Raising a lower bound a few Pauli strings at a time: 4 electrons in 4 orbitals of the molecule BC#C with its C2–C3 bond stretched to 1.70 Å

The molecule C₂H₃B (SMILES BC#C, with its heavy atoms numbered from the left), with its C2–C3 bond stretched from 1.21 to 1.70 Å. It lies in the yz plane. Bond lengths in Å: B–C2 1.50. We keep 4 electrons in 4 localized RHF/6-31G orbitals, and freeze the other 16. Filled in the mean field: 1 = πx(B–C2–C3), 2 = πy(C2–C3). Empty: 3 = πx*(C2–C3), 4 = πy*(C2–C3).

Let a_p and b_p remove an up and a down electron from orbital p, and E_pq = a_p†a_q + b_p†b_q. Then H = Σ h_pq E_pq + ½ Σ (pq|rs) (E_pq E_rs − δ_qr E_ps) is defined by these rounded integrals, with h_pq = h_qp and (pq|rs) = (qp|rs) = (rs|pq). Any others are set to zero. That can drop small repulsion integrals, apart from their mean field, which we add to h. With that and the rounding, this H is only a model of the active space. Energies are in millihartree.
h11 = −1406, h22 = −1423, h33 = −1353, h44 = −1318, h13 = 33, h24 = −45
(11|11) = 436, (11|22) = 308, (11|33) = 327, (11|44) = 433, (22|22) = 467, (22|33) = 455, (22|44) = 370, (33|33) = 546, (33|44) = 361, (44|44) = 535
(12|12) = 8, (13|13) = 70, (14|14) = 18, (23|23) = 21, (24|24) = 95, (34|34) = 10
(11|13) = 66, (11|24) = 63, (22|13) = −53, (22|24) = −74, (33|13) = −78, (33|24) = −79, (44|13) = 56, (44|24) = 75
(12|14) = 7, (12|23) = −7, (12|34) = 8, (13|24) = 65, (14|23) = 6, (14|34) = 7, (23|34) = −9

Number the spin orbitals so that c_p = a_p and c_(p+4) = b_p. The Jordan–Wigner transformation gives each a qubit, with c_j = Z_1⋯Z_(j−1)(X_j + iY_j)/2, so that its occupation is (1 − Z_j)/2. Then H is the average of this sum and its image under the exchange of up and down, j ↔ j + 4:
−2861 + 168 Z1 + 118.5 Z2 − 12.5 Z3 − 52 Z4 + 150 Z1Z2 + 128.5 Z1Z3 + 207.5 Z1Z4 + 109 Z1Z5 + 154 Z1Z6 + 163.5 Z1Z7 + 216.5 Z1Z8 + 23 Y1Y3 + 23 X1X3 + 217 Z2Z3 + 137.5 Z2Z4 + 116.75 Z2Z6 + 227.5 Z2Z7 + 185 Z2Z8 + 35 Y2Y4 + 35 X2X4 + 175.5 Z3Z4 + 136.5 Z3Z7 + 180.5 Z3Z8 + 133.75 Z4Z8 + 30 Y1Z2Y3 + 30 X1Z2X3 − 59.5 Y2Z3Y4 − 59.5 X2Z3X4 − 28 Z1Y2Z3Y4 − 28 Z1X2Z3X4 − 33 Y1Z2Y3Z5 − 33 X1Z2X3Z5 − 31.5 Z1Y6Z7Y8 − 31.5 Z1X6Z7X8 + 29.5 Y1X2X3Y4 + Y1Y2Y3Y4 − 28.5 Y1Y2X3X4 + 2 Y1Y2Y5Y6 + 4 Y1Y2X5X6 − 3.5 Y1Y2Y6Y7 − 3.5 Y1Y2X6X7 + 4 Y1Y2Y7Y8 + 4 Y1Y2X7X8 − 24.5 Y1Z2Y3Z4 + 26.5 Y1Z2Y3Z6 + 39 Y1Z2Y3Z7 − 28 Y1Z2Y3Z8 − 28.5 X1X2Y3Y4 + X1X2X3X4 + 2 X1X2X5X6 − 3.5 X1X2Y6Y7 − 3.5 X1X2X6X7 + 4 X1X2Y7Y8 + 4 X1X2X7X8 + 29.5 X1Y2Y3X4 − 24.5 X1Z2X3Z4 + 26.5 X1Z2X3Z6 + 39 X1Z2X3Z7 − 28 X1Z2X3Z8 + 37 Y2Z3Y4Z6 + 37 X2Z3X4Z6 + 5.25 Y2Y3Y6Y7 + 10.5 Y2Y3X6X7 − 4.5 Y2Y3Y7Y8 − 4.5 Y2Y3X7X8 + 39.5 Y2Z3Y4Z7 − 37.5 Y2Z3Y4Z8 + 5.25 X2X3X6X7 − 4.5 X2X3Y7Y8 − 4.5 X2X3X7X8 + 39.5 X2Z3X4Z7 − 37.5 X2Z3X4Z8 + 2.5 Y3Y4Y7Y8 + 5 Y3Y4X7X8 + 2.5 X3X4X7X8 + 3.5 Y1Z2Z3Y4Y5Y6 + 3.5 X1Z2Z3X4Y5Y6 + 17.5 Y1Z2Y3Y5Z6Y7 + 35 Y1Z2Y3X5Z6X7 + 32.5 Y1Z2Y3Y6Z7Y8 + 32.5 Y1Z2Y3X6Z7X8 + 3.5 Y1Z2Z3Y4X5X6 + 3 Y1Z2Z3Y4Y6Y7 + 3 Y1Z2Z3Y4X6X7 + 3.5 Y1Z2Z3Y4Y7Y8 + 3.5 Y1Z2Z3Y4X7X8 + 3.5 X1Z2Z3X4X5X6 + 17.5 X1Z2X3X5Z6X7 + 32.5 X1Z2X3Y6Z7Y8 + 32.5 X1Z2X3X6Z7X8 + 3 X1Z2Z3X4Y6Y7 + 3 X1Z2Z3X4X6X7 + 3.5 X1Z2Z3X4Y7Y8 + 3.5 X1Z2Z3X4X7X8 + 23.75 Y2Z3Y4Y6Z7Y8 + 47.5 Y2Z3Y4X6Z7X8 + 23.75 X2Z3X4X6Z7X8 + 4.5 Y1Z2Z3Y4Y5Z6Z7Y8 + 9 Y1Z2Z3Y4X5Z6Z7X8 + 4.5 X1Z2Z3X4X5Z6Z7X8

E₀ is the lowest energy of this finite-basis H for N↑ = 2 up and N↓ = 2 down electrons. ⟨H⟩ is linear in the moments, the expectation values of Pauli strings. As H is real, we can take the state to be real. Then strings with an odd number of Y's have moment zero, and so do those that change N↑ by an odd number. We also average the state over the exchange, so that images have the same moment. Minimizing ⟨H⟩ over all values of the moments that meet a chosen set of necessary conditions is a semidefinite program, and gives a lower bound (the moment or sum-of-squares hierarchy, or bootstrap).

The conditions that we impose are:
- Box bounds: every moment is within ±1.
- The square O†O has ⟨O†O⟩ ≥ 0 for every real combination O of the operators in a chosen basis, so that their moment matrix ⟨A†B⟩ is positive semidefinite. The basis can hold 1 and any string that is quadratic in the fermions: a single Z, or X or Y on each of two qubits with Z's between them, times i if it has one Y. The matrix has two blocks: mixed, for those that change N↑ by one, and same-spin, for the others. A moment enters the program when it first appears in H or in a condition, so a larger basis can bring new unknowns. So we test a candidate on the known part of its matrix, leaving out the operators whose products with it are new moments.
- Sum rules: ⟨(2N↑ − 4)P⟩ = ⟨(2N↓ − 4)P⟩ = 0 for every operator P that the basis can hold, where 2N↑ = 4 − Z1 − Z2 − Z3 − Z4 and 2N↓ = 4 − Z5 − Z6 − Z7 − Z8.

This H is small enough to diagonalize, so we do that first. To make a trial state, we take the main kets of the exact lowest state, and optimize and round their amplitudes. This trial state, which we don't normalize, gives an upper bound. Its kets give the qubits in order, with Z = 1 on 0 and Z = −1 on 1.
ψ = 50|11001100⟩ + 15|01101100⟩ + 15|11000110⟩ + 14|10010110⟩ + 14|01101001⟩ + 13|10011100⟩ + 13|11001001⟩ − 9|00111100⟩ − 9|10011001⟩ − 9|11000011⟩ − 8|01100110⟩ + 5|01011010⟩ + 5|10100101⟩ + 4|00110011⟩ + 3|00110110⟩ + 3|00111001⟩ + 3|01100011⟩ + 3|10010011⟩
Its energy is U ≈ −3625.584, and its correlation energy, counted from its first ket, is 87. By the gap we mean U minus the lower bound, and by a gain or loss a rise or fall of the lower bound. We also use E₀ to judge our progress and decide when to stop.

We start with these operators in the basis:
Block same-spin: all but iY5X6, Y5Y6, iY5Z6X7, Y5Z6Y7, iY5Z6Z7X8, Y5Z6Z7Y8, X5X6, iX5Y6, X5Z6X7, iX5Z6Y7, X5Z6Z7X8, iX5Z6Z7Y8, iY6X7, Y6Y7, iY6Z7X8, Y6Z7Y8, X6X7, iX6Y7, X6Z7X8, iX6Z7Y8, iY7X8, Y7Y8, X7X8 and iX7Y8
The bound is then −4055.

At each step we look for single operators or small groups that would rule out the current minimizer, and shortlist them, mainly by cheap estimates that use ψ. We try each candidate by solving again, and keep the one that raises the bound most per operator. Those that we show or work through are picked afterwards: the winner, and a sample that favours large gains and violations. Choices are made before rounding, and ties or very near ties are broken arbitrarily. Gains, losses and computed bounds follow from the rounded gaps, so a very small gain or loss shows as zero. Moments, matrix entries, weights and other diagnostics are each rounded from unrounded values, so they can disagree in the last digits, or show as zero when small. Numbers are computed in floating point unless they are called proved. Proved bounds are rounded outwards, and the windows between them come from the printed numbers, as do percentages. By the minimizer we mean the optimal moments, taken near their analytic centre if they aren't unique.

The dual solution is a certificate: it writes ⟨H⟩ as the bound plus nonnegative terms, such as weighted squares. A term's slack is its value in ψ, so the slacks add up to the gap and show where the bound, or ψ, falls short. In a tight certificate, an operator's square can therefore have a large weight only if the operator nearly annihilates ψ. A certificate's split into squares isn't unique, so squares that we quote in different places can come from different splits. In tables, O combines the new operators, and perhaps some already in the basis, so that its square has a negative average at the minimizer.

Step 1. The gap is 429. We try 19 candidates, and show 7.
The off-diagonal moments that lower the minimizer's energy most, relative to ψ, are ⟨Y2Z3Y4X6Z7X8⟩ = −1 (−0.07 in ψ; coefficient 47.5 in ⟨H⟩, counting every term with this moment), ⟨Y1Z2Y3X5Z6X7⟩ = −1 (−0.01 in ψ; coefficient 35 in ⟨H⟩) and ⟨Y2Z3Y4Y6Z7Y8⟩ = −1 (−0.07 in ψ; coefficient 23.75 in ⟨H⟩).
add | O | ⟨O†O⟩ | in ψ | gain
Y5Y6 | Y5Y6 + 0.7 Y1Z2Z3Y4 − 0.7 X2X3 + 0.6 X1X2 | −2.2 | 1.6 | 21
Y5Z6Y7, X6Z7X8 | Y1Z2Y3 + Y2Z3Y4 + Y5Z6Y7 + X6Z7X8 | −5.0 | 1.7 | 211
X5X6 | X5X6 + 0.7 Y1Z2Z3Y4 − 0.7 X2X3 + 0.6 X1X2 | −2.2 | 1.6 | 21
X5Z6X7, Y6Z7Y8 | Y1Z2Y3 + Y2Z3Y4 + X5Z6X7 + Y6Z7Y8 | −5.0 | 1.7 | 211
Y6Z7Y8 | Y6Z7Y8 + 0.8 Y2Z3Y4 + 0.6 Y1Z2Y3 − 0.4 | −1.4 | 1.1 | 124
X6X7 | X6X7 − 0.7 Y1Y2 − 0.7 Y3Y4 + 0.6 Y2Y3 | −2.2 | 1.4 | 30
Y3Z4Z5Z6Y7, X4Z5X6, X4Z5Z6Z7X8 | Y3Z4Z5Z6Y7 + 0.7 X4Z5X6 − 0.7 X4Z5Z6Z7X8 | −0.82 | 2.0 | 2
We keep Y6Z7Y8. The new certificate has Y6Z7Y8 in the square of Z7 + 0.89 Z6 + 0.81 X2Z3X4 + 0.58 Y6Z7Y8 + …, with weight 50, and its cross terms with Y6Z7Y8 supply all of the coefficient 47.5 of ⟨Y2Z3Y4X6Z7X8⟩ in ⟨H⟩.

Step 2. The gap is 305. We try 21 candidates, and show 9.
(a) The minimizer has ⟨Y1Z2Y3X5Z6X7⟩ = −1 (−0.01 in ψ; coefficient 35 in ⟨H⟩), ⟨Y1Z2Y3X6Z7X8⟩ = −1 (−0.35 in ψ; coefficient 32.5 in ⟨H⟩) and ⟨X1Y2Y3X4⟩ = −0.20. For O = Y5Z6Y7 + 0.8 X1Z2X3 + 0.8 X2Z3X4,
⟨O†O⟩ = 2.28 + 1.6⟨Y1Z2Y3X5Z6X7⟩ + 1.6⟨Y1Z2Y3X6Z7X8⟩ + 1.28⟨X1Y2Y3X4⟩ = 2.28 − 1.60 − 1.60 − 0.26 = −1.18, against 1.5 in ψ.
Adding Y5Z6Y7 would bring in 8 new moments, and constrain ⟨Y1Z2Y3X5Z6X7⟩, ⟨Y1Z2Y3X6Z7X8⟩ and ⟨Y1Z2Y3Y5Z6Y7⟩, whose box-bound terms have slack 35 + 21 + 17 = 73. It gains 87.
(b) The minimizer has ⟨Y3Y4X7X8⟩ = −1 (0.07 in ψ; coefficient 5 in ⟨H⟩), ⟨Y1Y2X7X8⟩ = −1 (−0.04 in ψ; coefficient 4 in ⟨H⟩), ⟨Y2Y3X7X8⟩ = 1 (0.04 in ψ; coefficient −4.5 in ⟨H⟩), ⟨Y1Y3⟩ = 0.22, ⟨Y2Y4⟩ = 0.36 and ⟨Y1Y2Y3Y4⟩ = −0.36. For O = X7X8 + 0.7 Y1Y2 − 0.7 Y2Y3 + 0.7 Y3Y4,
⟨O†O⟩ = 2.47 + 1.4⟨Y1Y2X7X8⟩ − 1.4⟨Y2Y3X7X8⟩ + 1.4⟨Y3Y4X7X8⟩ − 0.98⟨Y1Y3⟩ + 0.98⟨Y1Y2Y3Y4⟩ − 0.98⟨Y2Y4⟩ = 2.47 (diagonal) − 5.12 (cross terms) = −2.65, against 1.6 in ψ.
Adding X7X8 would bring in the new moments ⟨Y1Z2Y3X7X8⟩, ⟨X1Z2X3X7X8⟩ and ⟨X2Z3X4X7X8⟩, and constrain ⟨Y3Y4X7X8⟩, ⟨Y2Y3X7X8⟩, ⟨X2X3X7X8⟩, ⟨Y1Y2X7X8⟩ and 4 more, whose box-bound terms have slack 5 + 4 + 4 + 4 + 13 = 30. It gains 28.
Gains from other candidates: Y5Y6 → 24; Y5Y6 and Y7Y8 → 51; X5X6 → 24; X5X6 and X7X8 → 51; X5Z6X7 → 87; Y7Y8 and X7X8 → 54; Y3Z4Z5Z6Y7, X4Z5X6 and X4Z5Z6Z7X8 → 2.
We keep Y5Z6Y7.

Step 3. The gap is 217.6. We try 21 candidates.
Off the diagonal, the energy is lowered most by ⟨X2Z3X4X6Z7X8⟩ = −1 (−0.07 in ψ; coefficient 23.75 in ⟨H⟩), ⟨X1Z2X3X6Z7X8⟩ = −1 (−0.35 in ψ; coefficient 32.5 in ⟨H⟩), ⟨X1Z2X3X5Z6X7⟩ = −1 (−0.01 in ψ; coefficient 17.5 in ⟨H⟩) and ⟨Y2Y3X6X7⟩ = −1 (−0.04 in ψ; coefficient 10.5 in ⟨H⟩).
As a check, we then solve for each operator not yet in block same-spin, with these gains: iY5X6 → 0.0; Y5Y6 → 25.5; iY5Z6X7 → 0.1; iY5Z6Z7X8 → 0.0; Y5Z6Z7Y8 → 28.5; X5X6 → 25.5; iX5Y6 → 0.0; X5Z6X7 → 39.1; iX5Z6Y7 → 0.1; X5Z6Z7X8 → 28.4; iX5Z6Z7Y8 → 0.0; iY6X7 → 0.0; Y6Y7 → 32.0; iY6Z7X8 → 0.0; X6X7 → 31.9; iX6Y7 → 0.0; X6Z7X8 → 43.4; iX6Z7Y8 → 0.0; iY7X8 → 0.0; Y7Y8 → 28.6; X7X8 → 28.7; iX7Y8 → 0.0.
The best of these is also the best of our candidates. We keep X6Z7X8.

Step 4. The gap is 174.2. We try 19 candidates, and show 7.
Terms with most slack, taking at most one from each block: 18(1 + ⟨X1Z2X3X5Z6X7⟩) has 17; 11(1 + ⟨Y2Y3X6X7⟩) has 10.
(a) The minimizer has ⟨X1X2Y6Y7⟩ = 1 (0.04 in ψ; coefficient −3.5 in ⟨H⟩), ⟨Y2Y3X6X7⟩ = −1 (−0.04 in ψ; coefficient 10.5 in ⟨H⟩), ⟨Y2Y3X7X8⟩ = 1 (0.04 in ψ; coefficient −4.5 in ⟨H⟩), ⟨X1X3⟩ = 0.29, ⟨X2X4⟩ = 0.31 and ⟨X1X2X3X4⟩ = −0.28. For O = Y6Y7 − 0.7 X1X2 + 0.7 X2X3 − 0.7 X3X4,
⟨O†O⟩ = 2.47 − 1.4⟨X1X2Y6Y7⟩ + 1.4⟨Y2Y3X6X7⟩ − 1.4⟨Y2Y3X7X8⟩ − 0.98⟨X1X3⟩ + 0.98⟨X1X2X3X4⟩ − 0.98⟨X2X4⟩ = 2.47 (diagonal) − 5.06 (cross terms) = −2.59, against 1.5 in ψ.
Adding Y6Y7 would bring in the new moment ⟨X1Z2X3Y6Y7⟩, and constrain ⟨Y2Y3X6X7⟩, ⟨Y2Y3Y6Y7⟩, ⟨Y2Y3Y7Y8⟩, ⟨Y2Y3X7X8⟩ and 4 more, whose box-bound terms have slack 10 + 5 + 4 + 4 + 12 = 35. It gains 33.0.
(b) The minimizer has ⟨Y1Y2Y5Y6⟩ = −1 (0.07 in ψ; coefficient 2 in ⟨H⟩), ⟨Y1Y2X5X6⟩ = −1 (0.07 in ψ; coefficient 4 in ⟨H⟩) and ⟨Z1Z2⟩ = 0.43. For O = Y5Y6 + 0.8 Y1Y2 + 0.8 X1X2,
⟨O†O⟩ = 2.28 + 1.6⟨Y1Y2Y5Y6⟩ + 1.6⟨Y1Y2X5X6⟩ − 1.28⟨Z1Z2⟩ = 2.28 − 1.60 − 1.60 − 0.55 = −1.47, against 1.8 in ψ.
Adding Y5Y6 would bring in the new moment ⟨X1Z2X3Y5Y6⟩, and constrain ⟨Y1Y2X5X6⟩, ⟨Y1Y2Y7Y8⟩, ⟨Y1Y2X7X8⟩, ⟨Y1Y2Y6Y7⟩ and 4 more, whose box-bound terms have slack 4 + 4 + 4 + 3 + 12 = 27. It gains 25.5.
Gains from other candidates: Y5Y6 and Y7Y8 → 52.0; X5Z6Z7X8 → 29.1; X6X7 → 32.7; Y7Y8 → 28.6; Y3Z4Z5Z6Y7, X4Z5X6 and X4Z5Z6Z7X8 → 2.8.
We keep Y6Y7.

Step 5. The gap is 141.2. We try 18 candidates, and show 9.
(a) The minimizer has ⟨Y1Z2Z3Y4X7X8⟩ = −1 (−0.04 in ψ; coefficient 3.5 in ⟨H⟩), ⟨Y1Z2Z3Y4Y5Z6Z7Y8⟩ = −1 (−0.04 in ψ; coefficient 4.5 in ⟨H⟩), ⟨Y1Z2Z3Y4X5X6⟩ = −1 (−0.04 in ψ; coefficient 3.5 in ⟨H⟩), ⟨Z1Y2Z3Y4⟩ = −0.31, ⟨Y1Z2Y3Z4⟩ = −0.30 and ⟨X1X2X3X4⟩ = −0.29. For O = Y5Z6Z7Y8 + 0.7 Y1Z2Z3Y4 + 0.7 X1X2 + 0.7 X3X4,
⟨O†O⟩ = 2.47 + 1.4⟨Y1Z2Z3Y4Y5Z6Z7Y8⟩ + 1.4⟨Y1Z2Z3Y4X5X6⟩ + 1.4⟨Y1Z2Z3Y4X7X8⟩ + 0.98⟨Z1Y2Z3Y4⟩ + 0.98⟨Y1Z2Y3Z4⟩ + 0.98⟨X1X2X3X4⟩ = 2.47 (diagonal) − 5.08 (cross terms) = −2.61, against 1.5 in ψ.
Adding Y5Z6Z7Y8 would bring in the new moment ⟨Y1Z2Z3Y4X5Z6X7⟩, and constrain ⟨Y1Z2Z3Y4X5Z6Z7X8⟩, ⟨Y1Z2Z3Y4Y5Z6Z7Y8⟩, ⟨Y1Z2Z3Y4Y7Y8⟩, ⟨Y1Z2Z3Y4X7X8⟩ and 3 more, whose box-bound terms have slack 9 + 4 + 3 + 3 + 9 = 28. It gains 26.4.
(b) The minimizer has ⟨Y3Y4X7X8⟩ = −1 (0.07 in ψ; coefficient 5 in ⟨H⟩) and ⟨X2X3X7X8⟩ = 1 (0.04 in ψ; coefficient −4.5 in ⟨H⟩). For O = iY3Z4Z5Z6Z7X8 − 0.7 iX2Z3Z4Z5Z6Y7 + 0.7 iX4Z5Z6Y7,
⟨O†O⟩ = 1.98 − 1.4⟨X2X3X7X8⟩ + 1.4⟨Y3Y4X7X8⟩ = 1.98 − 1.40 − 1.40 = −0.82, against 2.0 in ψ.
Adding iX2Z3Z4Z5Z6Y7, iY3Z4Z5Z6Z7X8 and iX4Z5Z6Y7 would constrain ⟨Y3Y4X7X8⟩ and ⟨X2X3X7X8⟩, whose box-bound terms have slack 5 + 4 = 9. They gain 2.7.
Gains from other candidates: Y5Y6 → 22.7; Y5Y6 and Y7Y8 → 45.1; X5X6 → 22.1; X5Z6Z7X8 → 25.8; X6X7 → 25.3; Y7Y8 → 24.9; X7X8 → 24.8.
We keep Y5Z6Z7Y8. The new certificate has Y5Z6Z7Y8 in the square of X1Z2Z3X4 + 0.64 iX2Y3 + 0.62 iX1Z2Z3Y4 + 0.53 Y5Z6Z7Y8 + …, with weight 8.4, and its cross terms with Y5Z6Z7Y8 supply all of the coefficient 9 of ⟨Y1Z2Z3Y4X5Z6Z7X8⟩ in ⟨H⟩.

Step 6. The gap is 114.8. We try 21 candidates, and show 10.
Terms with most slack: 18(1 + ⟨X1Z2X3X5Z6X7⟩) has 17; the square of X1Z2X3 + 0.77 Z7 − 0.75 iY1Z2X3 + 0.75 Z3 + … with weight 26 has 6; 5.0(1 + ⟨Y3Y4X7X8⟩) has 5.
(a) The minimizer has ⟨Y3Y4X7X8⟩ = −1 (0.07 in ψ; coefficient 5 in ⟨H⟩), ⟨X1Z2Z3X4X7X8⟩ = −1 (−0.04 in ψ; coefficient 3.5 in ⟨H⟩), ⟨Y1Y2X7X8⟩ = −1 (−0.04 in ψ; coefficient 4 in ⟨H⟩), ⟨Z1X2Z3X4⟩ = −0.27, ⟨Y1Y2Y3Y4⟩ = −0.30 and ⟨X1Z2X3Z4⟩ = −0.29. For O = X7X8 + 0.7 Y1Y2 + 0.7 X1Z2Z3X4 + 0.7 Y3Y4,
⟨O†O⟩ = 2.47 + 1.4⟨Y1Y2X7X8⟩ + 1.4⟨X1Z2Z3X4X7X8⟩ + 1.4⟨Y3Y4X7X8⟩ + 0.98⟨Z1X2Z3X4⟩ + 0.98⟨Y1Y2Y3Y4⟩ + 0.98⟨X1Z2X3Z4⟩ = 2.47 (diagonal) − 5.04 (cross terms) = −2.57, against 1.6 in ψ.
Adding X7X8 would bring in the new moment ⟨X1Z2X3X7X8⟩, and constrain ⟨Y3Y4X7X8⟩, ⟨X2X3X7X8⟩, ⟨Y1Y2X7X8⟩, ⟨X1X2X7X8⟩ and 2 more, whose box-bound terms have slack 5 + 4 + 4 + 4 + 6 = 23. It gains 22.9.
(b) The minimizer has ⟨X2X3X7X8⟩ = 1 (0.04 in ψ; coefficient −4.5 in ⟨H⟩). For O = iY3Z4Z5Z6Z7X8 − 0.7 iX2Z3Z4Z5Z6Y7 + 0.7 iX4Z5Z6Y7,
⟨O†O⟩ = 1.98 − 1.4⟨X2X3X7X8⟩ + 1.4⟨Y3Y4X7X8⟩ = 1.98 − 1.40 − 1.40 = −0.82, against 2.0 in ψ.
Adding iX2Z3Z4Z5Z6Y7, iY3Z4Z5Z6Z7X8 and iX4Z5Z6Y7 would constrain ⟨Y3Y4X7X8⟩ and ⟨X2X3X7X8⟩, whose box-bound terms have slack 5 + 4 = 9. They gain 2.8.
Gains from other candidates: Y5Y6 → 20.4; Y5Y6 and X5X6 → 37.6; X5X6 and X7X8 → 40.0; X5Z6Z7X8 → 19.6; iY6Z7X8 → 1.6; X6X7 → 22.3; Y7Y8 → 22.6; Y7Y8 and X7X8 → 41.8.
We keep X7X8.

Step 7. The gap is 91.9. We try 22 candidates, and show 11.
(a) The minimizer has ⟨X1Z2X3X5Z6X7⟩ = −1 (−0.01 in ψ; coefficient 17.5 in ⟨H⟩) and ⟨Z1⟩ = −0.65. For O = iX1Z2Z3Z4Y5 + 0.8 iY3Z4Z5Z6X7 + 0.5 Y1Z2Z3Z4Y5,
⟨O†O⟩ = 1.89 + 1.6⟨X1Z2X3X5Z6X7⟩ + ⟨Z1⟩ = 1.89 − 1.60 − 0.65 = −0.36, against 1.2 in ψ.
Adding Y1Z2Z3Z4Y5, iX1Z2Z3Z4Y5 and iY3Z4Z5Z6X7 would constrain ⟨X1Z2X3X5Z6X7⟩, whose box-bound term has slack 17. They gain 4.0.
(b) The minimizer has ⟨Y3Y4Y7Y8⟩ = −1 (0.07 in ψ; coefficient 2.5 in ⟨H⟩), ⟨X1Z2Z3X4Y7Y8⟩ = −1 (−0.04 in ψ; coefficient 3.5 in ⟨H⟩), ⟨Y1Y2Y7Y8⟩ = −1 (−0.04 in ψ; coefficient 4 in ⟨H⟩), ⟨Z1X2Z3X4⟩ = −0.28, ⟨Y1Y2Y3Y4⟩ = −0.30 and ⟨X1Z2X3Z4⟩ = −0.27. For O = Y7Y8 + 0.7 Y1Y2 + 0.7 X1Z2Z3X4 + 0.7 Y3Y4,
⟨O†O⟩ = 2.47 + 1.4⟨Y1Y2Y7Y8⟩ + 1.4⟨X1Z2Z3X4Y7Y8⟩ + 1.4⟨Y3Y4Y7Y8⟩ + 0.98⟨Z1X2Z3X4⟩ + 0.98⟨Y1Y2Y3Y4⟩ + 0.98⟨X1Z2X3Z4⟩ = 2.47 (diagonal) − 5.03 (cross terms) = −2.56, against 1.6 in ψ.
Adding Y7Y8 would bring in the new moment ⟨X1Z2X3Y7Y8⟩, and constrain ⟨X2X3Y7Y8⟩, ⟨Y1Y2Y7Y8⟩, ⟨X1X2Y7Y8⟩, ⟨X1Z2Z3X4Y7Y8⟩ and ⟨Y3Y4Y7Y8⟩, whose box-bound terms have slack 4 + 4 + 4 + 3 + 3 = 18. It gains 18.9.
Gains from other candidates: Y5Y6 → 16.0; Y5Y6, X5Z6Z7X8 and Y7Y8 → 41.9; Y5Y6 and Y7Y8 → 31.9; iY5Z6Z7X8 → 0.1; X5X6 → 17.1; X5Z6X7 → 15.4; X5Z6Z7X8 → 16.2; X6X7 → 18.6; iX6Y7 → 0.1.
We keep Y7Y8. The new certificate has Y7Y8 in the square of X2X3 − 0.89 Y1Y2 − 0.89 X1X2 − 0.56 Y7Y8 + …, with weight 4.0, and its cross terms with Y7Y8 supply all of the coefficient 4 of ⟨Y1Y2Y7Y8⟩ in ⟨H⟩.

Step 8. The gap is 73.0. We try 20 candidates, and show 10.
Terms with most slack: 18(1 + ⟨X1Z2X3X5Z6X7⟩) has 17; the square of X1Z2X3 + 0.81 Z7 + 0.81 Z3 − 0.72 iY1Z2X3 + … with weight 34 has 6; 5.3(1 + ⟨X2X3X6X7⟩) has 5.
(a) The minimizer has ⟨X1Z2X3X5Z6X7⟩ = −1 (−0.01 in ψ; coefficient 17.5 in ⟨H⟩), ⟨Z1Z3⟩ = −0.96, ⟨Y1Z2Y3Y5Z6Y7⟩ = −0.10 and ⟨Y1Z2Y3X5Z6X7⟩ = 0.01. For O = X1Z2X3 + X5Z6X7 − 0.6 Y1Z2Y3 − 0.6 Y5Z6Y7,
⟨O†O⟩ = 2.72 + 2⟨X1Z2X3X5Z6X7⟩ + 2.4⟨Z1Z3⟩ − 2.4⟨Y1Z2Y3X5Z6X7⟩ + 0.72⟨Y1Z2Y3Y5Z6Y7⟩ = 2.72 − 2.00 − 2.30 − 0.02 − 0.07 = −1.67, against 0.37 in ψ.
Adding X5Z6X7 would bring in 4 new moments, and constrain ⟨X1Z2X3X5Z6X7⟩, whose box-bound term has slack 17. It gains 15.5.
(b) The minimizer has ⟨Y1Y2X5X6⟩ = −1 (0.07 in ψ; coefficient 4 in ⟨H⟩), ⟨X1X2X5X6⟩ = −1 (0.07 in ψ; coefficient 2 in ⟨H⟩) and ⟨Z1Z2⟩ = 0.48. For O = X5X6 + 0.8 Y1Y2 + 0.8 X1X2,
⟨O†O⟩ = 2.28 + 1.6⟨Y1Y2X5X6⟩ + 1.6⟨X1X2X5X6⟩ − 1.28⟨Z1Z2⟩ = 2.28 − 1.60 − 1.60 − 0.61 = −1.53, against 1.8 in ψ.
Adding X5X6 would bring in the new moment ⟨X1Z2X3X5X6⟩, and constrain ⟨Y1Y2X5X6⟩, ⟨X1X2X6X7⟩, ⟨X1Z2Z3X4X5X6⟩ and ⟨X1X2X5X6⟩, whose box-bound terms have slack 4 + 3 + 3 + 2 = 12. It gains 13.1.
Gains from other candidates: Y5Y6 → 13.0; Y5Y6, X5X6 and X5Z6Z7X8 → 29.5; Y5Y6, X5X6 and X6X7 → 30.2; iX5Z6Z7Y8 → 0.0; X6X7 → 13.8; iX6Y7 → 0.0; Y1Z2Z3Z4Y5, iX1Z2Z3Z4Y5 and iY3Z4Z5Z6X7 → 3.9; X1Z2Z3Z4Z5Z6X7, iY3Z4X5 and Y3Z4Y5 → 3.9.
We keep X5Z6X7.

Step 9. The gap is 57.5. We try 13 candidates, and show 6.
Off the diagonal, the energy is lowered most by ⟨Y2Z3Y4X6Z7X8⟩ = −0.43 (−0.07 in ψ; coefficient 47.5 in ⟨H⟩), ⟨Y1Z2Y3X5Z6X7⟩ = −0.43 (−0.01 in ψ; coefficient 35 in ⟨H⟩) and ⟨Y2Z3Y4Y6Z7Y8⟩ = −0.43 (−0.07 in ψ; coefficient 23.75 in ⟨H⟩).
add | O | ⟨O†O⟩ | in ψ | gain
Y5Y6 | Y5Y6 + 0.8 X1X2 + 0.7 Y1Y2 − 0.6 X2X3 | −2.6 | 1.7 | 12.9
Y5Y6, X5X6 | Y1Y2 + X1X2 + Y5Y6 + X5X6 | −6.2 | 2.5 | 22.8
Y5Y6, X5X6, X5Z6Z7X8 | Y1Y2 + X1X2 + 0.9 Y5Y6 + 0.8 X5X6 + 0.7 X5Z6Z7X8 | −7.9 | 2.1 | 29.2
X5X6 | X5X6 + 0.8 X1X2 + 0.7 Y1Y2 − 0.6 X2X3 | −2.6 | 1.7 | 12.8
X6X7 | X6X7 − 0.8 X1X2 − 0.7 Y1Y2 + 0.6 X2X3 | −2.6 | 1.4 | 14.2
Y1Z2Z3Z4Z5Y6, X2Z3Z4Z5Z6X7, Y3Z4Z5Y6 | X2Z3Z4Z5Z6X7 + 0.7 Y1Z2Z3Z4Z5Y6 − 0.7 Y3Z4Z5Y6 | −0.82 | 1.9 | 2.5
We keep X6X7.

Step 10. The gap is 43.3. We try 16 candidates, and show 7.
(a) The minimizer has ⟨X1Z2Z3X4Y5Y6⟩ = −1 (−0.04 in ψ; coefficient 3.5 in ⟨H⟩), ⟨X1Z2Z3X4X5X6⟩ = −1 (−0.04 in ψ; coefficient 3.5 in ⟨H⟩) and ⟨Z1Z2⟩ = 0.59. For O = X5Z6Z7X8 + 0.9 Y1Y2 + 0.9 X1X2,
⟨O†O⟩ = 2.62 + 1.8⟨X1Z2Z3X4Y5Y6⟩ + 1.8⟨X1Z2Z3X4X5X6⟩ − 1.62⟨Z1Z2⟩ = 2.62 − 1.80 − 1.80 − 0.96 = −1.94, against 1.6 in ψ.
Adding X5Z6Z7X8 would constrain ⟨X1Z2Z3X4X5Z6Z7X8⟩, ⟨X1Z2Z3X4Y5Y6⟩ and ⟨X1Z2Z3X4X5X6⟩, whose box-bound terms have slack 4.3 + 3.3 + 3.3 = 10.9. It gains 10.9.
(b) The minimizer has ⟨Y1Y2Y5Y6⟩ = −1 (0.07 in ψ; coefficient 2 in ⟨H⟩) and ⟨Y1Y2X5X6⟩ = −1 (0.07 in ψ; coefficient 4 in ⟨H⟩). For O = Y5Y6 + 0.9 Y1Y2 + 0.9 X1X2,
⟨O†O⟩ = 2.62 + 1.8⟨Y1Y2Y5Y6⟩ + 1.8⟨Y1Y2X5X6⟩ − 1.62⟨Z1Z2⟩ = 2.62 − 1.80 − 1.80 − 0.96 = −1.94, against 2.0 in ψ.
Adding Y5Y6 would constrain ⟨Y1Y2X5X6⟩, ⟨X1Z2Z3X4Y5Y6⟩ and ⟨Y1Y2Y5Y6⟩, whose box-bound terms have slack 4.3 + 3.3 + 2.1 = 9.7. It gains 9.0.
Gains from other candidates: Y5Y6, X5X6 and X5Z6Z7X8 → 19.7; Y5Y6 and X5Z6Z7X8 → 16.7; X5X6 → 9.5; iX1Z2Z3Z4Y5, iY2Z3Z4Z5Z6Z7X8 and iY4Z5Z6Z7X8 → 2.3; iX1Z2Z3Z4Z5Y6, iY2Z3Z4X5 and iY4X5 → 2.2.
We keep X5Z6Z7X8.

Step 11. The gap is 32.4. We try 13 candidates, and show 6.
Terms with most slack: the square of Z3 + 0.82 Z7 − 0.78 Z1 − 1.73 + … with weight 7.4 has 7; 4.0(1 + ⟨Y1Y2X5X6⟩) has 4.3.
Off the diagonal, the energy is lowered most by ⟨Y2Z3Y4X6Z7X8⟩ = −0.43 (−0.07 in ψ; coefficient 47.5 in ⟨H⟩), ⟨Y1Z2Y3X5Z6X7⟩ = −0.45 (−0.01 in ψ; coefficient 35 in ⟨H⟩), ⟨Y2Z3Y4Y6Z7Y8⟩ = −0.43 (−0.07 in ψ; coefficient 23.75 in ⟨H⟩) and ⟨X2Z3X4X6Z7X8⟩ = −0.43 (−0.07 in ψ; coefficient 23.75 in ⟨H⟩).
add | O | ⟨O†O⟩ | in ψ | gain
Y5Y6 | Y5Y6 + 0.9 Y1Y2 + 0.9 X1X2 | −2.0 | 2.0 | 5.8
Y5Y6, X5X6 | Y1Y2 + X1X2 + Y5Y6 + X5X6 | −6.5 | 2.5 | 8.8
X5X6 | X5X6 + 0.9 Y1Y2 + 0.9 X1X2 | −2.0 | 2.0 | 5.8
iY1Z2Z3Z4Z5X6, Y1Z2Z3Z4Z5Y6, iX2Z3Z4Y5 | iY1Z2Z3Z4Z5X6 + 0.8 iX2Z3Z4Y5 + 0.6 Y1Z2Z3Z4Z5Y6 | −0.44 | 1.3 | 1.1
X1Z2Z3Z4X5, iY2Z3Z4Z5X6, Y2Z3Z4Z5Y6 | Y2Z3Z4Z5Y6 − 0.8 X1Z2Z3Z4X5 + 0.6 iY2Z3Z4Z5X6 | −0.44 | 1.3 | 1.1
X1Z2Z3Z4X5, Y2Z3Z4Z5Y6, iX2Z3Z4Z5Y6 | Y2Z3Z4Z5Y6 − 0.8 X1Z2Z3Z4X5 + 0.6 iX2Z3Z4Z5Y6 | −0.44 | 1.3 | 1.1
We keep Y5Y6.

Step 12, showing only what we keep:
step | gap | add | O | ⟨O†O⟩ | in ψ | gain
12 | 26.55 | X5X6 | X1X2 + X5X6 + 0.7 Y1Y2 + 0.7 Y5Y6 | −2.1 | 1.9 | 2.93

Step 13. The gap is 23.62.
Off the diagonal, the energy is lowered most by ⟨Y2Z3Y4X6Z7X8⟩ = −0.44 (−0.07 in ψ; coefficient 47.5 in ⟨H⟩), ⟨Y1Z2Y3X5Z6X7⟩ = −0.45 (−0.01 in ψ; coefficient 35 in ⟨H⟩), ⟨Y2Z3Y4Y6Z7Y8⟩ = −0.44 (−0.07 in ψ; coefficient 23.75 in ⟨H⟩) and ⟨X2Z3X4X6Z7X8⟩ = −0.44 (−0.07 in ψ; coefficient 23.75 in ⟨H⟩).
We find no single operator or small group that rules out the minimizer.
A larger group can help where its members can't. So when progress is slow, we may also add many of a block's operators at once, and repeatedly drop those that the certificate needs least. Of the groups along the way that are small enough for one step (never over 14) and keep over 15% of the gain that the pruning starts with, we take the one that gains most per operator. Blocks that lack fewer than four operators are left out. A dash means that the operators added gain too little to be worth pruning, or that pruning left no such group. In block mixed the pruning starts from only 40 of the missing operators.
block | missing operators | gain from all | group left by pruning | its gain | per operator
same-spin | 12 | 0.00 | – | – | –
mixed | 64 | 11.55 | iY1Z2Z3Z4Z5Z6X7, Y1Z2Z3Z4Z5Z6Y7, X1Z2Z3Z4Z5Z6X7, iX1Z2Z3Z4Z5Z6Y7 | 3.77 | 0.94
We keep iY1Z2Z3Z4Z5Z6X7, Y1Z2Z3Z4Z5Z6Y7, X1Z2Z3Z4Z5Z6X7 and iX1Z2Z3Z4Z5Z6Y7.

Step 14, showing only what we keep:
step | gap | add | O | ⟨O†O⟩ | in ψ | gain
14 | 19.85 | iY1Z2Z3Z4X5, X1Z2Z3Z4X5, Y3Z4Z5Z6Y7 | (no short one found with round coefficients and a sizeable violation) | – | – | 1.62

Step 15. The gap is 18.23. We try 17 candidates, and show 5.
Terms with most slack: the square of Y2Y3 + 0.97 X2X3 − 0.85 iY2X3 − 0.84 iY1Z2Z3X4 + … with weight 5.6 has 4.3; the square of X1Z2Z3Z4Z5Z6X7 − 0.95 iY1Z2Z3Z4Z5Z6X7 + 0.85 Y1Z2Z3Z4Z5Z6Y7 + 0.75 iX1Z2Z3Z4Z5Z6Y7 + … with weight 7.3 has 1.1.
Gains from some candidates: Y1Z2Z3Z4Y5 and iX1Z2Z3Z4Y5 → 0.16; Y1Z2Z3Z4Y5, iY3Z4X5 and iX4Z5Z6Z7Y8 → 0.01; iX1Z2Z3Z4Y5 → 0.05; iY2Z3Z4Z5X6, X3Z4Z5Z6X7 and iX3Z4Z5Z6Y7 → 0.01; Y2Z3Z4Z5Y6, X2Z3Z4Z5X6 and iX2Z3Z4Z5Y6 → 0.00.
We again add many operators at once and prune them. In block mixed the pruning starts from only 40 of the missing operators.
block | missing operators | gain from all | group left by pruning | its gain | per operator
same-spin | 12 | 0.00 | – | – | –
mixed | 57 | 6.16 | iY3Z4Z5Z6X7, X3Z4Z5Z6X7, iX3Z4Z5Z6Y7 | 0.53 | 0.18
We keep iY3Z4Z5Z6X7, X3Z4Z5Z6X7 and iX3Z4Z5Z6Y7.

Step 16, showing only what we keep:
step | gap | add | O | ⟨O†O⟩ | in ψ | gain
16 | 17.70 | iY5Z6X7 | Y1Z2Y3 + X5Z6X7 + 0.7 iX1Z2Y3 − 0.7 iY5Z6X7 − 0.6 Z1 − 0.6 Z5 | −0.075 | 0.34 | 0.86

Step 17. The gap is 16.84. We try 15 candidates, and show 6.
Off the diagonal, the energy is lowered most by ⟨Y2Z3Y4X6Z7X8⟩ = −0.38 (−0.07 in ψ; coefficient 47.5 in ⟨H⟩), ⟨X2Z3X4X6Z7X8⟩ = −0.38 (−0.07 in ψ; coefficient 23.75 in ⟨H⟩), ⟨Y2Z3Y4Y6Z7Y8⟩ = −0.38 (−0.07 in ψ; coefficient 23.75 in ⟨H⟩) and ⟨Y2Z3Y4Z7⟩ = 0.10 (0.21 in ψ; coefficient 39.5 in ⟨H⟩).
Gains from some candidates: Y1Z2Z3Z4Y5 → 0.24; Y1Z2Z3Z4Y5 and iX1Z2Z3Z4Y5 → 0.52; iX1Z2Z3Z4Y5 → 0.07; iX2Z3Z4Z5Y6 → 0.00; iY3Z4X5 → 0.20; iX4Z5Z6Z7Y8 → 0.00.
We again add many operators at once and prune them. In block mixed the pruning starts from only 40 of the missing operators.
block | missing operators | gain from all | group left by pruning | its gain | per operator
same-spin | 11 | 0.00 | – | – | –
mixed | 54 | 5.76 | iY2Z3Z4Z5X6, Y2Z3Z4Z5Y6, X2Z3Z4Z5X6, iX2Z3Z4Z5Y6 | 2.62 | 0.66
We keep iY2Z3Z4Z5X6, Y2Z3Z4Z5Y6, X2Z3Z4Z5X6 and iX2Z3Z4Z5Y6.

Step 18, showing only what we keep:
step | gap | add | O | ⟨O†O⟩ | in ψ | gain
18 | 14.22 | Y1Z2Z3Z4Y5, iX1Z2Z3Z4Y5 | Y1Z2Z3Z4Y5 + 0.7 iY1Z2Z3Z4X5 + 0.7 iX1Z2Z3Z4Y5 − 0.6 X1Z2Z3Z4X5 + 0.6 Y3Z4Z5Z6Y7 | −0.20 | 0.049 | 1.07

Step 19. The gap is 13.15. We try 40 candidates, and show 4.
Gains from some candidates: iY6X7 and iX6Y7 → 0.04; iY2Z3Z4Z5Z6Z7X8 and iX4Z5Y6 → 0.28; Y2Z3Z4Z5Z6Z7Y8 and X4Z5X6 → 0.17; iX2Z3Z4Z5Z6Z7Y8 → 0.07.
We again add many operators at once and prune them. In block mixed the pruning starts from only 40 of the missing operators.
block | missing operators | gain from all | group left by pruning | its gain | per operator
same-spin | 11 | 0.07 | – | – | –
mixed | 48 | 2.07 | X2Z3Z4Z5Z6Z7X8, iY4Z5Z6Z7X8, Y4Z5Z6Z7Y8, X4Z5X6, X4Z5Z6Z7X8, iX4Z5Z6Z7Y8 | 1.20 | 0.20
We keep X2Z3Z4Z5Z6Z7X8, iY4Z5Z6Z7X8, Y4Z5Z6Z7Y8, X4Z5X6, X4Z5Z6Z7X8 and iX4Z5Z6Z7Y8.

Steps 20 to 24, showing only what we keep:
step | gap | add | O | ⟨O†O⟩ | in ψ | gain
20 | 11.95 | iY6Z7X8 | Y6Z7Y8 − 0.8 iY2Z3X4 − 0.8 Z4 + 0.7 Y2Z3Y4 − 0.6 iY6Z7X8 + 0.4 iY5Z6X7 | −0.063 | 0.26 | 0.78
21 | 11.17 | iX4Z5Y6 | iX4Z5Y6 − 0.9 X1Z2Z3Z4Z5Z6X7 + 0.8 iY1Z2Z3Z4Z5Z6X7 − 0.7 Y3Z4Z5Z6Y7 − 0.7 X4Z5X6 + 0.5 iY4Z5Z6Z7X8 | −0.21 | 0.25 | 0.09
22 | 11.08 | iX5Z6Z7Y8 | (no short one found with round coefficients and a sizeable violation) | – | – | 0.19
23 | 10.89 | iX6Y7 | (no short one found with round coefficients and a sizeable violation) | – | – | 0.14
24 | 10.75 | Y4Z5Y6 | Y3Z4Z5Z6Y7 − Y4Z5Y6 + 0.8 X1Z2Z3Z4Z5Z6X7 − 0.7 X2Z3Z4Z5X6 − 0.6 iX3Z4Z5Z6Y7 + 0.6 iX4Z5Y6 | −0.094 | 0.23 | 0.17

At steps 14, 18, 21 and 23 we also tried adding many operators at once and pruning them, but got no better small group. With 40 operators added, the bound is −3636.16 and the gap is 10.58. We stop here, after trying two more steps and undoing them, because they gain little per operator. The first one's best candidate, iY3Z4X5, would gain only 0.07. Adding many operators at once and pruning them gives no better small group.

Gains from completing one block: same-spin → 0.08; mixed → 1.19.
Putting every allowed operator into the basis would leave a gap of 8.45.

To see which of the first 18 choices still matter, we take each out of the final basis in turn:
operators | gain when added | loss if removed now
Y6Z7Y8 | 124 | 3.52
Y5Z6Y7 | 87 | 2.03
X6Z7X8 | 43.4 | 2.92
Y6Y7 | 33.0 | 0.47
Y5Z6Z7Y8 | 26.4 | 0.29
X7X8 | 22.9 | 0.44
Y7Y8 | 18.9 | 0.23
X5Z6X7 | 15.5 | 2.60
X6X7 | 14.2 | 0.49
X5Z6Z7X8 | 10.9 | 0.31
Y5Y6 | 5.8 | 0.43
X5X6 | 2.93 | 0.21
iY1Z2Z3Z4Z5Z6X7, Y1Z2Z3Z4Z5Z6Y7, X1Z2Z3Z4Z5Z6X7, iX1Z2Z3Z4Z5Z6Y7 | 3.77 | 0.73
iY1Z2Z3Z4X5, X1Z2Z3Z4X5, Y3Z4Z5Z6Y7 | 1.62 | 1.38
iY3Z4Z5Z6X7, X3Z4Z5Z6X7, iX3Z4Z5Z6Y7 | 0.53 | 0.60
iY5Z6X7 | 0.86 | 0.63
iY2Z3Z4Z5X6, Y2Z3Z4Z5Y6, X2Z3Z4Z5X6, iX2Z3Z4Z5Y6 | 2.62 | 1.28
Y1Z2Z3Z4Y5, iX1Z2Z3Z4Y5 | 1.07 | 0.46

A cheaper search takes the candidate with the highest score per operator at each step, without trying the others. Let −v be the lowest eigenvalue that the candidate's block would have at the minimizer, and s the average in ψ of that eigenvector's square. From the same start, each score picks up to 16 operators, and stops sooner if it finds no candidate that fits. These are its picks, and the gap after each:
By the violation v: Y5Y6 → 408; Y7Y8 → 383; X7X8 → 362; X5X6 → 346; Y6Z7Y8 → 215.8; Y5Z6Y7 → 126.9; Y6Y7 → 109.8; X5Z6Z7X8 → 95.1; X5Z6X7 → 54.8; X6Z7X8 → 35.3; Y5Z6Z7Y8 → 28.33; X6X7 → 23.62.
By the relative violation v/(v + s): Y6Z7Y8 → 305; Y5Y6 → 280.5; X5X6 → 256.9; X6Z7X8 → 202.2; Y7Y8 → 179.3; X7X8 → 160.4; Y5Z6Y7 → 83.2; X5Z6X7 → 67.4; Y5Z6Z7Y8 → 51.9; X6X7 → 35.3; X5Z6Z7X8 → 28.33; Y6Y7 → 23.62.
By their product v²/(v + s): Y5Y6 → 408; X5X6 → 386; Y7Y8 → 365; X7X8 → 346; Y6Z7Y8 → 215.8; Y5Z6Y7 → 126.9; X5Z6X7 → 87.4; X6X7 → 69.6; Y5Z6Z7Y8 → 54.8; X6Z7X8 → 35.3; X5Z6Z7X8 → 28.33; Y6Y7 → 23.62.
The search above, which also added many operators at once and pruned them, left 19.85 after 16 operators.

The sum-of-squares certificate for the conditions that we chose, rounded to rational numbers and verified in exact arithmetic, proves E₀ ≥ −3636.17. These are some of its main squares:
weight | operator | slack
39 | Z7 + 0.97 Z3 + 0.76 Z6 + 0.75 Z2 + … | 2.3
8.3 | X2Z3X4 + 0.91 iX2Z3Y4 + 0.78 Z2 + 0.54 Z6 + … | 1.1
6.7 | Y2Y3 + 0.96 X2X3 + 0.69 iX1Z2Z3Y4 + 0.64 iY3X4 + … | 2.7
6.6 | Z1 − 0.68 Y1Z2Y3 + 0.67 Z5 − 0.61 iX1Z2Y3 + … | 0.7
5.2 | iY6Z7X8 − 0.87 Y6Z7Y8 + 0.43 iX1Z2Y3 + 0.38 iY5Z6X7 + … | 0.3
3.3 | X7X8 + 0.86 Y5Z6Z7Y8 + 0.83 X5X6 + 0.69 Y5Y6 + … | 0.7

With the trial state, we have proved −3636.17 ≤ E₀ ≤ −3625.58, a window of 10.59, or 12% of ψ's correlation energy. Our earlier diagonalization gave E₀ ≈ −3626.60, so the lower bound is off by 9.57 and the upper by 1.02.